Three particles on a line with contact forces, of masses 1, 5 and 5

In the 1D continuum (ħ = 1), three particles with masses 1, 5 and 5 have
H = p₁²/2 + p₂²/10 + p₃²/10 − δ(x₁₂) − 3δ(x₁₃) − 3δ(x₂₃).
E is the bottom of the spectrum at zero total momentum, with no exchange symmetry imposed. Here xᵢⱼ = xᵢ − xⱼ.

Final and intermediate bounds are rounded outwards (lower ones down, upper ones up). Percentage gaps come from the printed bounds.

1. Pairs. If the momentum k is conjugate to a separation x, the lowest level of ak² − gδ(x) is −g²/(4a). A sum of such terms is at least the sum of their minima, and repulsions can be dropped. If each particle splits its kinetic energy equally among its pairs, they get a = 0.3, 0.3, 0.1, and E ≥ −(1/0.3 + 9/0.3 + 9/0.1)/4 = −185/6 ≥ −30.84.

2. Better shares. Each of these momenta is conjugate to its pair's separation, and is squared using p₁ + p₂ + p₃ = 0:
k₁₂ = 0.9p₁ − p₂/10, k₁₂² = 0.9p₁² + p₂²/10 − 0.09p₃²
k₁₃ = 0.9p₁ − p₃/10, k₁₃² = 0.9p₁² − 0.09p₂² + p₃²/10
k₂₃ = 0.64p₂ − 0.36p₃, k₂₃² = −0.2304p₁² + 0.64p₂² + 0.36p₃²
The kinetic energy is at least 0.158k₁₂² + 0.446k₁₃² + 0.193k₂₃², term by term:
p₁²: 0.9·0.158 + 0.9·0.446 − 0.2304·0.193 ≤ 1/2
p₂²: 0.1·0.158 − 0.09·0.446 + 0.64·0.193 ≤ 0.1
p₃²: −0.09·0.158 + 0.1·0.446 + 0.36·0.193 ≤ 0.1
So E ≥ −(1/0.158 + 9/0.446 + 9/0.193)/4 ≥ −18.29.

3. Local energy. The kinks of ψ = exp(−(5/6)(|x₁₂| + 3|x₁₃| + 9|x₂₃|)) cancel every δ. With the particles in a given order, ψ decays along each gap at a rate that sums the coefficients across it. Let Q = Σ (change of rate at a particle)²/(its mass). With rates in units of 5/6, Hψ/ψ = −(25/72)Q. Up to symmetry the orders are
123: rates 4, 12; Q = 4² + 8²/5 + 12²/5 = 57.6
132: rates 4, 10; Q = 4² + 6²/5 + 10²/5 = 43.2
213: rates 10, 12; Q = 10²/5 + 2² + 12²/5 = 52.8
By Barta's inequality the worst order, 123, gives E ≥ −(25/72)·57.6 = −20.

4. The same ψ as a trial state. An order's weight is its relative multiplicity (1 unless marked) over the product of its rates:
Σ weights = 1/48 + 1/40 + 1/120 = 13/240 ≤ 0.054167,
Σ weights·Q = 57.6/48 + 43.2/40 + 52.8/120 = 2.72,
so E ≤ −(25/72)·2.72/0.054167 ≤ −17.43.

Result: −18.29 ≤ E ≤ −17.43. Relative to the trial state's total binding, 17.43, the gaps are 76.9% (equal shares), 4.9% (tuned shares) and 14.7% (local energy). Orders equivalent to 123 hold 38.5% of ψ², and those equivalent to 132, with the largest weight, hold 46.2%.

The same argument bounds each pair of fragments. Their largest Q add up to one of these values, each shown for one split:
23 and 1: 9²/5 + 9²/5 = 32.4
13 and 2: 3² + 3²/5 = 10.8
12 and 3: 1² + 1²/5 = 1.2
So the break-up threshold is at least −(25/72)·32.4 = −11.25, and the cluster is bound by at least 6.18.

Second case. Three particles with masses 5, 1 and 5 have
H = p₁²/10 + p₂²/2 + p₃²/10 − δ(x₁₂) − 6δ(x₁₃) − δ(x₂₃).

1. Pairs. If each particle splits its kinetic energy equally among its pairs, they get a = 0.3, 0.1, 0.3, and E ≥ −(2/0.3 + 36/0.1)/4 = −275/3 ≥ −91.67.

2. Better shares. Each of these momenta is conjugate to its pair's separation, and is squared using p₁ + p₂ + p₃ = 0:
k₁₂ = −p₂, k₁₂² = p₂²
k₁₃ = 0.514p₁ − 0.486p₃, k₁₃² = 0.514p₁² − 0.249804p₂² + 0.486p₃²
k₂₃ = 0.9898p₂ − 0.0102p₃, k₂₃² = −0.01009596p₁² + 0.9898p₂² + 0.0102p₃²
The kinetic energy is at least 0.276k₁₂² + 0.199k₁₃² + 0.276k₂₃², term by term:
p₁²: 0.514·0.199 − 0.01009596·0.276 ≤ 0.1
p₂²: 0.276 − 0.249804·0.199 + 0.9898·0.276 ≤ 1/2
p₃²: 0.486·0.199 + 0.0102·0.276 ≤ 0.1
So E ≥ −(2/0.276 + 36/0.199)/4 ≥ −47.04.

3. Local energy. The kinks of ψ = exp(−(5/6)(|x₁₂| + 18|x₁₃| + |x₂₃|)) cancel every δ. With rates in units of 5/6, Hψ/ψ = −(25/72)Q. Up to symmetry, with relative multiplicities marked ×, the orders are
123: rates 19, 19; Q = 19²/5 + 19²/5 = 144.4
132 (×2): rates 19, 2; Q = 19²/5 + 17²/5 + 2² = 134
By Barta's inequality the worst order, 123, gives E ≥ −(25/72)·144.4 = −1805/36 ≥ −50.14.

4. The same ψ as a trial state.
Σ weights = 1/361 + 2/38 = 20/361 ≤ 0.055402,
Σ weights·Q = 144.4/361 + 268/38 = 708/95 ≥ 7.4526,
so E ≤ −(25/72)·7.4526/0.055402 ≤ −46.70.

Result: −47.04 ≤ E ≤ −46.70. Relative to the trial state's total binding, 46.70, the gaps are 96.3% (equal shares), 0.73% (tuned shares) and 7.4% (local energy). Orders equivalent to 123 hold 5.0% of ψ², and those equivalent to 132, with the largest weight, hold 95.0%.

The same argument bounds each pair of fragments. Their largest Q add up to one of these values, each shown for one split:
23 and 1: 1² + 1²/5 = 1.2
13 and 2: 18²/5 + 18²/5 = 129.6
So the break-up threshold is at least −(25/72)·129.6 = −45, and the cluster is bound by at least 1.7.